A stack of four layers of electrons

Fermions with the Coulomb interaction fill parallel planes, each with density 1/(πr_s²) and a neutralizing background in that plane, with no tunnelling. In Hartree units, we bound the ground-state energy per particle, ε, for d = 1, 1.5 and 5.

Layer | Height z | Charge | r_s | Flavours | Principal masses
1 | 0 | −1 | 3 | 2 | 5, 20
2 | d | −1 | 1.5 | 6 | 1
3 | 2d | −1 | 2 | 1 | 1, 5
4 | 3d | −1 | 3 | 2 | 1

Bounds on ε are rounded outwards (lower ones down, upper ones up). Gaps and the trial's gain come from the printed numbers.

A layer with ν flavours has kinetic energy at least t = 1/(ν m r_s²), and its Fermi sea has the exchange energy −8/(3π√ν r_s), with m the masses' geometric mean and exchange reduced by the ellipse. From above, each layer is independently a sea, a polarized sea or a crystal (a polarized determinant of Gaussians on a triangular lattice). Let x be its share of the particles.

Layer | Share x | t | Exchange | Best state | Kinetic | Potential
1 | 4/33 | 0.00556 | −0.194 | crystal | 0.0329 | −0.3377
2 | 16/33 | 0.0741 | −0.231 | sea | 0.0741 | −0.2310
3 | 9/33 | 0.1118 | −0.408 | sea | 0.1118 | −0.4078
4 | 4/33 | 0.0556 | −0.200 | polarized | 0.1111 | −0.2829
So Σxt = 0.0738 and ε ≤ −0.214.

From below (Onsager, Lieb–Narnhofer), smear each charge of layer i, and its background, over a ball of radius Rᵢ, and let zᵢⱼ be the layers' distances. By Newton's theorem that can only lower repulsion. The smeared energy is positive, once the self-energies 3x/(5R) are added. A sheet's potential is −2πn|z|, so unsmearing the backgrounds costs xᵢ⟨|zᵢⱼ + h − h′| − zᵢⱼ⟩/r_s,j² for each ordered pair of layers, h and h′ being heights in their balls. Within a layer that's 18xR/(35r_s²). For hollow shells 3/5 and 18/35 become 1/2 and 2/3.

d = 1 | 1 | 2 | 3 | 4
R | 1.66 | 1.34 | 1.43 | 1.84
R/r_s | 0.55 | 0.89 | 0.72 | 0.61
self-energy | 0.0438 | 0.2171 | 0.1144 | 0.0395
own background | 0.0115 | 0.1485 | 0.0501 | 0.0127
The overlap 2–3 (1.34 + 1.43 > 1) costs 0.0263, 1–2 (1.66 + 1.34 > 1) costs 0.0155, 3–4 (1.43 + 1.84 > 1) costs 0.0114, 2–4 (1.34 + 1.84 > 2) costs 0.0012 and 1–3 (1.66 + 1.43 > 2) costs 0.0005. The remaining overlap 1–4 costs less than 0.0001. So ε ≥ 0.0738 − 0.4148 − 0.2228 − 0.0550, which certifies −0.619.

d = 1.5 | 1 | 2 | 3 | 4
R | 1.96 | 1.45 | 1.63 | 2.18
R/r_s | 0.65 | 0.97 | 0.82 | 0.73
self-energy | 0.0371 | 0.2006 | 0.1004 | 0.0334
own background | 0.0136 | 0.1607 | 0.0572 | 0.0151
The overlap 2–3 (1.45 + 1.63 > 1.5) costs 0.0109, 1–2 (1.96 + 1.45 > 1.5) costs 0.0082 and 3–4 (1.63 + 2.18 > 1.5) costs 0.0074. The remaining overlaps 1–3 and 2–4 together cost less than 0.0001. So ε ≥ 0.0738 − 0.3715 − 0.2466 − 0.0266, which certifies −0.571.

d = 5 | 1 | 2 | 3 | 4
R | 3.24 | 1.62 | 2.16 | 3.24
R/r_s | 1.1 | 1.1 | 1.1 | 1.1
self-energy | 0.0224 | 0.1796 | 0.0758 | 0.0224
own background | 0.0224 | 0.1795 | 0.0757 | 0.0224
The overlap 3–4 costs less than 0.0001. So ε ≥ 0.0738 − 0.3002 − 0.3000 − 0.0001, which certifies −0.527.

ε ≥ | d = 1 | d = 1.5 | d = 5
equal shells | −0.657 (R = 1.15) | −0.607 (R = 1.27) | −0.570 (R = 1.55)
unequal shells | −0.651 | −0.599 | −0.551
unequal balls | −0.619 | −0.571 | −0.527
best gap/0.288, the trial's gain over Σxt | 141% | 124% | 109%